Two-sided bounds for a Dirac particle in the soft-core Coulomb potential

In the continuum in three dimensions (ħ = c = 1, unit mass), the radial Dirac equations are G′ + κG/r = (1 + E − V)F and F′ − κF/r = (1 − E + V)G, with V = −1.2/√(r² + 25). Bound the lowest level above −1 for κ = −1 (1s1/2), κ = −2 (2p3/2) and κ = 1 (2p1/2). Errors are relative to the binding energy 1 − E.

Bounds are rounded outwards (lower ones down, upper ones up). Errors come from the printed numbers.

Eliminating F shows that Q = ∫[(G′ + κG/r)²/(1 + E − V) + (1 − E + V)G²] dr vanishes on an eigenfunction. Its denominator is positive for E > −1, as V ≤ 0. Completing the square with any guess y(r) for −F/G gives Q ≥ ∫(1 + y²)(L − E)G² dr, where L = V + (1 − y² + y′ − 2κy/r)/(1 + y²). So E ≥ inf L. Since Q falls as E rises, any G with Q < 0 at a trial energy under 1 puts a level below it (Talman's minimax). Averages are taken in G². From a simple start, and with coefficients from convex optimization, each step adds the term that does best and can be rounded and proved in interval arithmetic, with near ties going to the shorter formula. A few of the others, picked by rank, are compared with it, using unrounded and uncertified optima. The tables give L at a few radii, the lower bound's error, and the time to round and prove it. Errors are measured from the middle of a validated node count's interval.

Take κ = −1 (1s1/2).
1. With y = 0.13, L = V + (0.9831 + 0.26/r)/1.0169 ≥ 0.842, tightest at r ≈ 3.7.
2. Adding r/(100 + r²) removes 93% of the error. That gain would be 99% as large with e^(−0.2r) and 37% with e^(−0.05r). With y = 0.003 + 3.27r/(100 + r²), y′ + 2y/r = 0.006/r + 3.27(300 + r²)/(100 + r²)² and L ≥ 0.8629, tightest at r ≈ 1.9 and 5.7.
3. Adding r/(10 + r) removes 76% of the error. That gain would be 74% as large with 1/(20 + r) and 1.6% with e^(−2r). The constant drops out. With y = 1.6r/(100 + r²) + 0.22r/(10 + r), y′ + 2y/r = 1.6(300 + r²)/(100 + r²)² + 0.44(15 + r)/(10 + r)² and L ≥ 0.86407, tightest at r ≈ 3.0 and 7.4.
A node count gives 0.8644324 < E < 0.8644325.
step | L(1) | L(2.7) | L(4.8) | L(7.5) | L(10) | error | time
1 | 0.987 | 0.850 | 0.847 | 0.868 | 0.885 | 17% | 10 ms
2 | 0.8645 | 0.8632 | 0.8632 | 0.8643 | 0.8711 | 1.1% | 0.1 s
3 | 0.86735 | 0.86410 | 0.86432 | 0.86409 | 0.86497 | 0.27% | 0.1 s
G = r e^(−0.27r) has ⟨V⟩ ≈ −0.167533 and ⟨0.27²/(1.8683 − V)⟩ ≈ 0.035824, whose sum is below −0.1317, so E ≤ 0.8683 (2.9%). G = r e^(−0.403√(r² + 25)) has ⟨V⟩ ≈ −0.17254928 and ⟨(0.403r/√(25 + r²))²/(1.864491 − V)⟩ ≈ 0.03703992, whose sum is below −0.135509, so E ≤ 0.864491 (0.043%). The Schrödinger equation gives about 0.864755, rest mass included, which these bounds exclude even without the node count.

Take κ = −2 (2p3/2). As V ≥ −1.2/r, E ≥ √(1 − (1.2/2)²) ≥ 0.800 (122%).
1. With y = 0.15, L = V + (0.9775 + 0.6/r)/1.0225 ≥ 0.8999, tightest at r ≈ 6.4.
2. Adding e^(−0.2r) removes 97% of the error. That gain would be 98% as large with r/(4 + r²). With y = 0.1875 − 0.1875e^(−0.2r), y′ + 4y/r = 0.75/r + 0.0375(r − 20)e^(−0.2r)/r and L ≥ 0.90957, tightest at r ≈ 9.3.
3. Adding r/(4 + r²) removes 59% of the error. That gain would be 68% as large with e^(−2r). With y = 0.197 − 0.135e^(−0.2r) − 0.175r/(4 + r²), y′ + 4y/r = 0.788/r + 0.027(r − 20)e^(−0.2r)/r − 0.175(20 + 3r²)/(4 + r²)² and L ≥ 0.90976, tightest at r ≈ 9.6.
A node count gives 0.90989446 < E < 0.90989447.
step | L(3) | L(5) | L(7.7) | L(11) | L(20) | error | time
1 | 0.9458 | 0.9036 | 0.9015 | 0.9100 | 0.9271 | 11% | 20 ms
2 | 0.91242 | 0.90970 | 0.90958 | 0.90963 | 0.91252 | 0.36% | 0.1 s
3 | 0.90982 | 0.90978 | 0.90979 | 0.90979 | 0.91183 | 0.15% | 0.2 s
G = r² e^(−0.29r) has ⟨V⟩ ≈ −0.129917 and ⟨0.29²/(1.9113 − V)⟩ ≈ 0.041215, whose sum is below −0.0887, so E ≤ 0.9113 (1.6%). G = r² e^(−0.381√(r² + 36)) has ⟨V⟩ ≈ −0.132922678 and ⟨(0.381r/√(36 + r²))²/(1.9098965 − V)⟩ ≈ 0.042819111, whose sum is below −0.0901035, so E ≤ 0.9098965 (0.0023%).

Take κ = 1 (2p1/2).
1. With y = −1.4/r + 0.14, y′ − 2y/r = 4.2/r² − 0.28/r and L ≥ 0.8983, tightest at r ≈ 6.3.
2. Adding e^(−0.2r) removes 98% of the error. That gain would be 96% as large with 1/(1 + r). With y = −1.388/r + 0.1804 − 0.196e^(−0.2r), y′ − 2y/r = 4.164/r² − 0.3608/r + 0.0392(10 + r)e^(−0.2r)/r and L ≥ 0.90836, tightest at r ≈ 4.2 and 9.3.
3. Adding 1/(2 + r) removes 42% of the error. That gain would be 98% as large with r/(5 + r). With y = −1.2/r + 0.213 − 0.0734e^(−0.2r) − 0.8015/(2 + r), y′ − 2y/r = 3.6/r² − 0.426/r + 0.01468(10 + r)e^(−0.2r)/r + 0.8015(4 + 3r)/(r(2 + r)²) and L ≥ 0.908431, tightest at r ≈ 2.9 and 11.
A node count gives 0.908530320 < E < 0.908530321.
step | L(2) | L(4.8) | L(7.6) | L(11) | L(20) | error | time
1 | 0.9925 | 0.9031 | 0.9000 | 0.9096 | 0.9286 | 11% | 90 ms
2 | 0.90870 | 0.90838 | 0.90841 | 0.90847 | 0.91250 | 0.19% | 0.2 s
3 | 0.90956 | 0.908454 | 0.908440 | 0.908432 | 0.909075 | 0.11% | 0.2 s
G = r² e^(−0.3r) has ⟨V⟩ ≈ −0.132687 and ⟨(3/r − 0.3)²/(1.91 − V)⟩ ≈ 0.042651, whose sum is below −0.09, so E ≤ 0.91 (1.6%). G = r² e^(−0.388√(r² + 36)) has ⟨V⟩ ≈ −0.1340569206 and ⟨(3/r − 0.388r/√(36 + r²))²/(1.9085313 − V)⟩ ≈ 0.0425881720, whose sum is below −0.0914687, so E ≤ 0.9085313 (0.0011%).

Without the node counts, the best bounds above put E(−2) − E(−1) between 0.04526 and 0.04583, and E(1) − E(−2) between −0.00147 and −0.00122, which fixes the sign of this spin–orbit splitting.